Local energies of the spin-1 Ising–Heisenberg bond-alternating chain with a field along z

Each cell n ∈ ℤ has spins aₙ and bₙ of length 1 (ħ = 1), and

H = Σₙ [aₙ·bₙ + 1.5 bᶻₙaᶻₙ₊₁ − 1.5 (aᶻₙ + bᶻₙ)].

Bound the ground-state energy per cell, e, by Barta's inequality with Jastrow functions.

Bounds are rounded outwards (lower ones down, upper ones and ⟨H⟩ up). Gaps come from the printed bounds.

Turning every aₙ by π about z leaves no positive off-diagonal element. The ground state is then nonnegative, so for any ψ > 0, e is an average of the local energy Hψ/ψ per cell over configurations, and at least its minimum. For spins of length s and z component m, put ψ = φ Π √binomial(2s, s + m). A step from m to m ± 1 then contributes s ∓ m in place of a square root. A pattern lists the sites in the order a₁, b₁, a₂, … and repeats. In patterns, +, 0 and − are m = 1, 0 and −1.

For φ = 1 the local energy is −0.5 on ++, −2.5 on +0, −4.5 on +−, −1 on 00 and −3.5 on +0+−, and a search of all patterns finds nothing lower than −4.5.

For φ = Πₙ u^((aᶻₙ)² + (bᶻₙ)²), lowering aᶻₙ and raising bᶻₙ multiplies φ by u^(−2aᶻₙ + 2bᶻₙ + 2) (with the values before the move).

pattern | local energy | at u = 5/3
++ | −0.5 | −0.5000
+0 | −2.5 | −2.5000
+− | −2.5 − 2u⁻² | −3.2200
00 | −u² | −2.7778
+0+− | −2.5 − u⁻² | −2.8600

Each piece of the local energy depends on at most two consecutive spins, so a configuration is a path through overlapping words, and the lowest is a cycle. The table shows a few, including the lowest from a search of them all, the pattern +−, so e ≥ −3.22.

For φ = Πₙ u^((aᶻₙ)² + (bᶻₙ)²) v^(aᶻₙbᶻₙ) w^(bᶻₙaᶻₙ₊₁), lowering aᶻₙ and raising bᶻₙ multiplies φ by u^(−2aᶻₙ + 2bᶻₙ + 2) v^(aᶻₙ − bᶻₙ − 1) w^(−bᶻₙ₋₁ + aᶻₙ₊₁).

pattern | local energy | at u = 4/3, v = 3/4, w = 3/5
++ | −0.5 | −0.5000
+0 | −1.5 − w | −2.1000
+− | −2.5 − 2u⁻²vw² | −2.80375
00 | −u²v⁻¹ | −2.3704
+000 | −1.25 − 0.25(u²v⁻¹w⁻¹ + u²v⁻¹w) | −2.5932
+−00 | −0.5 − u⁻²v − 0.25(u²v⁻¹w⁻² + u²v⁻¹w²) | −2.7813

With words of four spins, the search finds no cycle below the pattern +−, so e ≥ −2.80375.

A matrix-product state of bond dimension 16 gives e ≤ −2.7522. Each row below optimizes one factor for every product of z components of its type, but for the conserved total, whose factor affects only ⟨H⟩ and is tuned for that. Distances count places in the order above. The factors printed above were simplified, so a row of the same type can do better. A gap is the distance to −2.7522 as a fraction of |e| ≈ 2.7522.

products | factors | e ≥ | gap | some lowest patterns | ⟨H⟩ in ψ | time without ⟨H⟩
one site | 3 | −3.138 | 14% | +−, 00, −+ | −1.445 | 0.01 s
pairs, distance ≤ 1 | 5 | −2.800 | 1.7% | +−, −+, 00−+ | −2.059 | 0.04 s
pairs, distance ≤ 2 | 7 | −2.800 | 1.7% | +−, −+, 00−+ | −1.989 | 0.02 s
pairs, distance ≤ 3 | 9 | −2.786 | 1.2% | +−, −+, ++−++− | −2.018 | 0.1 s
degree ≤ 4, distance ≤ 1 | 11 | −2.783 | 1.1% | +−, 00, −+ | −2.063 | 0.02 s
degree ≤ 4, distance ≤ 2 | 27 | −2.783 | 1.1% | +−, 00, −+ | −2.025 | 0.06 s

So local energies and that state give −2.783 ≤ e ≤ −2.7522. The lower bound comes from the optimized factors of the row “degree ≤ 4, distance ≤ 1”, by a separate certificate that is not printed. For comparison, locally translation-invariant density matrices on six spins give e ≥ −2.7573 (1 s), a gap of 0.0051, which is 6.0 times narrower than the 0.0308 of local energies. Altogether, with those density matrices, −2.7573 ≤ e ≤ −2.7522.